The first light-hole miniband of a GaAs/AlGaAs superlattice with three layers in 10.7 nm

At zero in-plane momentum, a light hole's envelope u(z) has H = −(d/dz) p (d/dz) + V, with p = (38.1/m) meV nm² for a relative mass m. These model layers repeat without end:

layer | material | d (nm) | V (meV) | m
1 | Al0.3Ga0.7As | 1.2 | 150 | 0.12
2 | GaAs | 7 | 0 | 0.09
3 | Al0.1Ga0.9As | 2.5 | 50 | 0.1

Enclose miniband 1 for all Bloch vectors, in meV.

All bounds are rounded outwards (lower ones down, upper ones up). Widths, gaps and percentages come from the printed bounds.

A free (Neumann) cut lets u jump, so it can only lower the levels. A hard (Dirichlet) one forces u = 0, and can only raise them. Neither leaves any dependence on the Bloch vector. Cutting all three interfaces leaves boxes with levels V + p(jπ/d)², from j = 0 if free and j = 1 if hard. Here p ≈ 317.5, 423.3, 381 and pπ²/d² ≈ 2176, 85.3, 602. Rounded outwards, the free levels start 0, 50 and the hard ones 86, 342.

Each level is certified by a count. A layer's solution with end values u and w gives ⟨H − E⟩ = a(u² + w²) − 2buw, where q = √(|E − V|/p), a = pq cot qd and b = pq/sin qd (hyperbolic if E < V). Adding these forms gives an exact Schur complement, a cyclic matrix in which neighbouring interfaces couple by −b (the last by +b if u is antiperiodic). So the levels below E number Σ ⌊qd/π⌋, over layers with E > V, plus that matrix's negative pivots (Wittrick–Williams).

By Floquet theory the bottom of miniband 1 is the first periodic level. At E = 21, with p and q unrounded in the later columns:

layer | E − V | q | qd | a | b
1 | −129 | 0.6374 | 0.765 | 314.28 | 240.44
2 | 21 | 0.2227 | 1.559 | 1.11 | 94.29
3 | −29 | 0.2759 | 0.690 | 175.83 | 140.96

From the interface before layer 1, the diagonal is 490.11, 315.39, 176.94 and the corner entry −140.96. These rounded entries have pivots 490, 197, 1.1, of the same signs as the exact ones, so the count is 0 + 0 = 0 and the bottom is above 21.

The top of miniband 1 is the first antiperiodic level. At E = 37.8:

layer | E − V | q | qd | a | b
1 | −112.2 | 0.5945 | 0.713 | 308.01 | 243.41
2 | 37.8 | 0.2988 | 2.092 | −72.58 | 145.84
3 | −12.2 | 0.1789 | 0.447 | 162.43 | 147.43

From the interface before layer 1, the diagonal is 470.44, 235.43, 89.85 and the corner entry 147.43. These rounded entries have pivots 470, 109, −0.54, of the same signs as the exact ones, so the count is 0 + 1 = 1 and the top is below 37.8.

Bisecting on the same count gives the levels for each choice of cut:

cut at | bottom ≥ | top ≤ | excess over the last row's width | time
every interface | 0 | 86 | 416% | –
middle of layer 1 only | 19.6 | 39.3 | 18% | 35 ms on average
middle of layer 2 only | 20.5 | 80.9 | 262% | –
middle of layer 3 only | 18.2 | 41.0 | 37% | –
no cut | 21.09 | 37.77 | – | 27 ms

The free cut in layer 1 loses about 1.5 at the bottom. Adding γu² just after it and subtracting γu² just before it changes nothing in the uncut crystal, but makes the bound 20.73 at γ = 25, 21.09 at γ = 49 and 19.13 at γ = 98 meV nm. These γ are chosen from the uncut crystal's edge state, as about half, once and twice its p(du/dz)/u ≈ 49.2 there.

With no cut, the bottom is also at most 21.10 and the top at least 37.76, so the width lies in [16.66, 16.68]. Miniband 2 starts in [83.02, 83.03], so the gap above lies in [45.25, 45.27].